19 + 5 unequal charges on the sphere S² with the Coulomb repulsion 1/r

24 classical particles lie on the unit sphere in ℝ³: 19 of kind A with charge q = 1 and 5 of kind B with charge q = 4. A pair at chord distance r has the energy qq′ times 1/r. Enclose the lowest total energy E₀.

Bounds are rounded outwards (lower ones down, upper ones up). Unless stated otherwise, gaps come from the printed bounds.

With t = x·y = 1 − r²/2, two unit charges have f(t) = 1/(2 − 2t)^(1/2). The zonal polynomials of S² are P₁ = t, P₂ = (3t² − 1)/2, P₃ = (5t³ − 3t)/2, P₄ = (35t⁴ − 30t² + 3)/8, … By the addition theorem, Σ_ij z_i z_j P_k(t_ij) ≥ 0 for any weights z.

First take z = q. Then any h = Σ c_k P_k ≤ f with c₁, c₂, … ≥ 0 gives E₀ ≥ [1521c₀ − 99h(1)]/2, as Σq = 39 and Σq² = 99. That is the Delsarte–Yudin problem for M = 169/11 ≈ 15.364 equal particles. If their low multipoles vanished, a particle's partners would have Σ t^j = M⟨t^j⟩ − 1, with the uniform average ⟨t^j⟩, that is −1, 4.1212, −1, 2.0727, −1, 1.1948, … The best h of degree m touches f at the nodes t of their Gauss or Radau rule, with weights w, and proves 49.5 Σ w f. The table uses the unrounded t and w.
m | t (w) | f(t) | lower bound
1 | −0.070 (14.36) | 0.6837 | 486.1
2 | −1 (3.53), 0.234 (10.83) | 0.5000, 0.8077 | 520.5
3 | −0.619 (6.93), 0.443 (7.43) | 0.5557, 0.9478 | 539.3
4 | −1 (1.48), −0.381 (6.94), 0.525 (5.95) | 0.5000, 0.6017, 1.026 | 545.2
5 | −0.830 (3.26), −0.202 (5.92), 0.561 (5.18) | 0.5227, 0.6449, 1.067 | 547.09

A single h touches f at the same t for all pairs, whatever their charges. Instead give pairs of the kinds a and b their own h_ab = c_ab + Σ G_k[a, b] P_k ≤ f. If the matrices G_k are positive semidefinite, each multipole term T_k = ½ Σ_ij q_i q_j G_k[a_i, a_j] P_k(t_ij) is nonnegative, and E is a constant plus Σ_pairs qq′(f − h_ab) + Σ T_k. A certificate of degree 4, checked in interval arithmetic, is
h_AA = 0.85249 + 0.6196 P₁ + 0.4055 P₂ + 0.245 P₃ + 0.1066 P₄
h_AB = 0.83999 + 0.5508 P₁ + 0.3128 P₂ + 0.1458 P₃ + 0.0438 P₄
h_BB = 0.81869 + 0.4897 P₁ + 0.2413 P₂ + 0.0883 P₃ + 0.018 P₄
The G_k pass an exact positivity test, with determinants 3.7×10⁻⁵, 3.3×10⁻⁶, 0.00038, 3.6×10⁻⁷. The constant is qq′c_ab for each pair, less ½q² Σ_k G_k[a, a] for each particle:
E₀ ≥ 171 × 0.85249 + 380 × 0.83999 + 160 × 0.81869 − 9.5 × 1.3767 − 40 × 0.8373 = 549.39174.

Semidefinite programs give the best certificates. The middle columns are the dual optimum's nearest shell with at least 0.05 partners, as t (partners), and are uncertified.
degree | A around A | A around B | B around B | lower bound | seconds
1 | 0.013 (18) | −0.069 (19) | −0.158 (4) | 486.7 | 0.07
2 | 0.346 (14.39) | 0.232 (13.38) | 0.099 (3.37) | 521.8 | 0.1
4 | 0.685 (7.53) | 0.508 (7.47) | 0.292 (2.3) | 549.44 | 0.1
6 | 0.784 (4.38) | 0.56 (7.54) | 0.254 (1.86) | 554.77 | 0.2
8 | 0.8 (3.12) | 0.607 (7.52) | 0.323 (0.32) | 556.169 | 0.3
13 | 0.8 (2.96) | 0.615 (7.49) | −0.102 (3.31) | 556.306 | 0.5
22 | 0.801 (2.93) | 0.614 (7.51) | −0.103 (3.31) | 556.310 | 0.8

The best of 800 numerical descents (point group C1) has its nearest pairs in these ranges (up to four in a row).
pairs | t (partners) | energy of all such pairs
A around A | 0.84 to 0.72 (3.37), 0.51 to 0.14 (3.79), 0.07 to −0.96 (10.84) | 143.7935
A around B | 0.66 to 0.56 (6.4), 0.24 to −0.09 (5.4), −0.31 to −0.53 (3.4), −0.6 to −0.86 (3) | 306.5637
B around B | 0.37 (0.4), 0.31 (0.4), −0.06 to −0.09 (0.8), −0.16 to −0.18 (0.8) | 106.2361
So 556.310 ≤ E₀ ≤ 556.594. Relative to the correlation energy (the 154.4 saved over random positions), the gap is 6.2% with a single h of degree 5, and with matrices 45% at degree 1, 23% at 2, 4.6% at 4, 1.2% at 6, 0.28% at 8, 0.19% at 13 and 0.18% at 22.

From unrounded values, the last gap comes from f − h on AA pairs (22%), f − h on AB pairs (15%), f − h on BB pairs (14%), T₂ (13%) and other terms, each no larger (36% in all). In the degree-22 certificate, the top eigenvectors of G₁, G₂, …, times the charges, weight a B 3.36, 2.77, 2.07, 1.32, 0.54, −0.24, −0.95, −1.56 times as much as an A, against the charge ratio 4.